The magnetization curve of the spin-(1, ½, ½) Heisenberg diamond chain with bonds between its nodes

Each cell n ∈ ℤ has spins aₙ, bₙ and cₙ of lengths 1, ½ and ½ (ħ = 1), and

H = H₀ − h Sᶻ_total, with H₀ = Σₙ [aₙ·bₙ + aₙ·cₙ + bₙ·aₙ₊₁ + cₙ·aₙ₊₁ + 2 bₙ·cₙ − aₙ·aₙ₊₁].

Bound M, the ground state's Sᶻ per cell, for h ≥ 0.

Bounds on energies, M and h are rounded outwards (lower ones down, upper ones up). Widths come from the printed bounds.

Let e(h) be the ground-state energy per cell. At h = 4, the translates of

K = a₁·b₁ + a₁·c₁ + b₁·a₂ + c₁·a₂ + 2 b₁·c₁ − a₁·a₂ − 2 aᶻ₁ − 2 aᶻ₂ − 4 bᶻ₁ − 4 cᶻ₁

add up to H. The lowest sectors of K begin at −4.410 for total Sᶻ = 0 (10 states), −5.677 for 1 (8), −6.5 for 2 (4) and −6.5 for 3 (1). So e(4) ≥ −6.5.

Below, L ≤ e comes in the same way from clusters of up to ten spins, with optimized weights. A matrix-product state with ⟨H₀⟩ ≤ ε and magnetization m (both rounded safely) gives e ≤ U = ε − hm, rounded up. Reversing all spins shows that M ≥ 0 for h > 0. A ground state at h is a trial state at h′, so (h′ − h)M ≤ U(h) − L(h′), and the best h′ on each side gives the last column. A cluster certificate proves M = 2 for h > 4.001.

h | ε | m | U | L | proved M
0 | −3.1319 | 0 | −3.1319 | −3.263 | within ±0.26
0.4 | −3.1058 | 0.0973 | −3.1447 | −3.282 | 0 to 0.49
0.8 | −2.4999 | 1 | −3.2999 | −3.338 | 0.04 to 1.01
1.2 | −2.49999 | 1 | −3.69999 | −3.70001 | 0.904 to 1.001
1.6 | −2.49999 | 1 | −4.09999 | −4.10001 | 0.99995 to 1.00001
2 | −2.49999 | 1 | −4.49999 | −4.50001 | 0.99997 to 1.00001
2.4 | −2.49999 | 1 | −4.89999 | −4.90001 | 0.99998 to 1.00001
2.8 | −2.49999 | 1 | −5.29999 | −5.30001 | 0.99998 to 1.00001
3.2 | −2.49999 | 1 | −5.69999 | −5.70001 | 0.99999 to 1.00002
3.6 | −2.49999 | 1 | −6.09999 | −6.10001 | 0.99999 to 1.00003
4 | −2.49999 | 1 | −6.49999 | −6.5 | 0.99 to 2
4.4 | 1.5 | 2 | −7.3 | −7.3 | 2

The trial energy −2.49999 − h exceeds L(1.2) by at most 0.00002 and L(4) by at most 0.00001, so 1 − 0.00002/(h − 1.2) ≤ M ≤ 1 + 0.00001/(4 − h) in between. For 1.6 ≤ h ≤ 3.2, this keeps M within 0.99995 to 1.00002, where 1 is 1/2 of saturation. The trial state at h = 1.2 has, averaged over n, ⟨aᶻₙ⟩ = 1.000, ⟨bᶻₙ⟩ = 0.000, ⟨cᶻₙ⟩ = 0.000, ⟨aₙ·bₙ⟩ = 0.000, ⟨aₙ·cₙ⟩ = 0.000, ⟨bₙ·aₙ₊₁⟩ = 0.000, ⟨cₙ·aₙ₊₁⟩ = 0.000, ⟨bₙ·cₙ⟩ = −0.750 and ⟨aₙ·aₙ₊₁⟩ = 1.000.

At h = 2.4, the rows 1.2 and 4 give (−3.70001 + 4.89999)/1.2 ≤ M ≤ (−4.89999 + 6.5)/1.6. That interval depends on the cluster (a run of sites in the order a₁, b₁, c₁, a₂, …) as follows.

best of up to three clusters of each length, by the sum of both L | L(1.2) | L(4) | M(2.4) | width, as a part of saturation | time
a₁…a₂ | −3.898 | −6.5 | 0.83 to 1.01 | 9.0% | 0.04 s
a₁…b₂ | −3.782 | −6.50001 | 0.931 to 1.001 | 3.5% | 0.06 s
a₁…c₂ | −3.70001 | −6.50001 | 0.99998 to 1.00002 | 0.0020% | 0.1 s
first table (up to 10 spins) | −3.70001 | −6.5 | 0.99998 to 1.00001 | 0.0015% | 3 s

The rounded table can't prove an exactly flat plateau, but it limits how wide one can be. A state of magnetization M has ⟨H₀⟩ ≥ L + hM for every row of the first table. To be a ground state it must lie at or below every trial energy, which is possible only between the fields listed here for chosen values of M.

M | ⟨H₀⟩ ≥ | lowest h | highest h
0 | −3.263 | 0 | (−2.49999 + 3.263)/1 ≤ 0.77
1 | −2.5 | (−2.5 + 3.1058)/(1 − 0.0973) ≥ 0.67 | (1.5 + 2.5)/(2 − 1) ≤ 4.00